Energy bounds for the spin-½ XXZ chain with silver-mean bonds

An infinite chain has spins Sₙ of length ½ (ħ = 1). A bond of type A adds SˣₙSˣₙ₊₁ + SʸₙSʸₙ₊₁ + 0.5 SᶻₙSᶻₙ₊₁ to H, and one of type B adds 0.25 (SˣₙSˣₙ₊₁ + SʸₙSʸₙ₊₁) + 0.125 SᶻₙSᶻₙ₊₁. The letters are those of the infinite word that A → AAB, B → A generates. Bound the ground-state energy per site, e.

Bounds are rounded outwards (lower ones down, upper ones up). Gaps come from the printed bounds.

The word begins AABAABAAABAABAAABAABAABA. The letter counts transform by [[2, 1], [1, 0]], with leading eigenvalue 1 + √2, so A and B have frequencies √2/2 and (2 − √2)/2. Counting longer words in the substituted ones gives theirs likewise. Share each term equally among the windows of three spins that hold it. H is the sum of the windows' operators, so e is at least the mean of their lowest levels.

bonds | frequency | operator | lowest level
AA | −1 + √2 | 0.5 (Sˣ₁Sˣ₂ + Sʸ₁Sʸ₂) + 0.25 Sᶻ₁Sᶻ₂ + 0.5 (Sˣ₂Sˣ₃ + Sʸ₂Sʸ₃) + 0.25 Sᶻ₂Sᶻ₃ | −(1 + √33)/16 ≈ −0.42154
AB | (2 − √2)/2 | 0.5 (Sˣ₁Sˣ₂ + Sʸ₁Sʸ₂) + 0.25 Sᶻ₁Sᶻ₂ + 0.125 (Sˣ₂Sˣ₃ + Sʸ₂Sʸ₃) + 0.0625 Sᶻ₂Sᶻ₃ | −0.31872
BA | (2 − √2)/2 | 0.125 (Sˣ₁Sˣ₂ + Sʸ₁Sʸ₂) + 0.0625 Sᶻ₁Sᶻ₂ + 0.5 (Sˣ₂Sˣ₃ + Sʸ₂Sʸ₃) + 0.25 Sᶻ₂Sᶻ₃ | −0.31872

So e ≥ −0.3614.

On four spins equal shares give −0.3643. Shares may depend on the word, if they still add up along the chain. These optimized and rounded ones do better:

bonds | frequency | operator | lowest level
AAA | (−4 + 3√2)/2 | 0.3 (Sˣ₁Sˣ₂ + Sʸ₁Sʸ₂) + 0.2 Sᶻ₁Sᶻ₂ + 0.4 (Sˣ₂Sˣ₃ + Sʸ₂Sʸ₃) + 0.1 Sᶻ₂Sᶻ₃ + 0.3 (Sˣ₃Sˣ₄ + Sʸ₃Sʸ₄) + 0.2 Sᶻ₃Sᶻ₄ | −0.4451
AAB | (2 − √2)/2 | 0.3 (Sˣ₁Sˣ₂ + Sʸ₁Sʸ₂) + 0.2 Sᶻ₁Sᶻ₂ + 0.6 (Sˣ₂Sˣ₃ + Sʸ₂Sʸ₃) + 0.3 Sᶻ₂Sᶻ₃ + 0.05 (Sˣ₃Sˣ₄ + Sʸ₃Sʸ₄) + 0.025 Sᶻ₃Sᶻ₄ | −0.4231
ABA | (2 − √2)/2 | 0.1 (Sˣ₁Sˣ₂ + Sʸ₁Sʸ₂) + 0.1 (Sˣ₂Sˣ₃ + Sʸ₂Sʸ₃) + 0.1 Sᶻ₂Sᶻ₃ + 0.1 (Sˣ₃Sˣ₄ + Sʸ₃Sʸ₄) | −0.1202
BAA | (2 − √2)/2 | 0.1 (Sˣ₁Sˣ₂ + Sʸ₁Sʸ₂) + 0.6 (Sˣ₂Sˣ₃ + Sʸ₂Sʸ₃) + 0.3 Sᶻ₂Sᶻ₃ + 0.3 (Sˣ₃Sˣ₄ + Sʸ₃Sʸ₄) + 0.2 Sᶻ₃Sᶻ₄ | −0.4330

So e ≥ −0.3400.

On five spins equal shares give −0.3424. These optimized and rounded ones do better:

bonds | frequency | operator | lowest level
AAAB | (−4 + 3√2)/2 | 0.3 (Sˣ₁Sˣ₂ + Sʸ₁Sʸ₂) + 0.2 Sᶻ₁Sᶻ₂ + 0.5 (Sˣ₂Sˣ₃ + Sʸ₂Sʸ₃) + 0.2 Sᶻ₂Sᶻ₃ + 0.7 (Sˣ₃Sˣ₄ + Sʸ₃Sʸ₄) + 0.3 Sᶻ₃Sᶻ₄ + 0.15 (Sˣ₄Sˣ₅ + Sʸ₄Sʸ₅) + 0.025 Sᶻ₄Sᶻ₅ | −0.68335
AABA | (2 − √2)/2 | 0 | 0
ABAA | (2 − √2)/2 | 0 | 0
BAAA | (−4 + 3√2)/2 | 0.1 (Sˣ₁Sˣ₂ + Sʸ₁Sʸ₂) + 0.1 Sᶻ₁Sᶻ₂ + 0.7 (Sˣ₂Sˣ₃ + Sʸ₂Sʸ₃) + 0.3 Sᶻ₂Sᶻ₃ + 0.5 (Sˣ₃Sˣ₄ + Sʸ₃Sʸ₄) + 0.3 Sᶻ₃Sᶻ₄ + 0.3 (Sˣ₄Sˣ₅ + Sʸ₄Sʸ₅) + 0.2 Sᶻ₄Sᶻ₅ | −0.68709
BAAB | 3 − 2√2 | 0.1 (Sˣ₁Sˣ₂ + Sʸ₁Sʸ₂) + 0.1 Sᶻ₁Sᶻ₂ + Sˣ₂Sˣ₃ + Sʸ₂Sʸ₃ + 0.5 Sᶻ₂Sᶻ₃ + Sˣ₃Sˣ₄ + Sʸ₃Sʸ₄ + 0.5 Sᶻ₃Sᶻ₄ + 0.15 (Sˣ₄Sˣ₅ + Sʸ₄Sʸ₅) + 0.025 Sᶻ₄Sᶻ₅ | −0.91817

So e ≥ −0.3238.

From above, cut the chain into blocks in symmetrized ground states, so that cut bonds average to zero. For example, open blocks have ground energies −0.625 for A, −0.156 for B, −1.356 for AAA, −0.957 for AAB and −1.256 for ABA. Optimized cuts give e ≤ −0.266 for blocks of up to 2 spins, −0.309 for 4, −0.3131 for 6, −0.3139 for 8, −0.3146 for 10, −0.3148 for 12 and −0.3151 for 14. With up to six, the main blocks are AAA (48.5% of the spins), AABAA (30.2%) and AA (21.3%). After 8 substitutions A and B become blocks of 1393 and 577 spins that tile the chain with the frequencies of A and B. On them, matrix-product states of bond dimension 16 have energies of at most −439.76 and −182.31, so the mean energy over the mean length gives e ≤ −0.3157.

In the optimized lower bounds below, each window may pass to the next any operator on their common spins, which can beat the shares printed above. A gap is the distance to −0.3157, as a fraction of |e| ≈ 0.3157.

spins | words | equal shares | gap | optimized | gap | time
3 | 3 | −0.3614 | 14% | −0.3614 | 14% | 0.08 s
4 | 4 | −0.3643 | 15% | −0.339 | 7.4% | 0.1 s
5 | 5 | −0.3424 | 8.5% | −0.3237 | 2.5% | 0.3 s
6 | 6 | −0.344 | 9.0% | −0.3237 | 2.5% | 0.8 s
7 | 7 | −0.336 | 6.4% | −0.3208 | 1.6% | 9 s

Hence −0.3208 ≤ e ≤ −0.3157. The lower bound comes from the optimized windows of seven spins in this table, by a separate certificate that is not printed.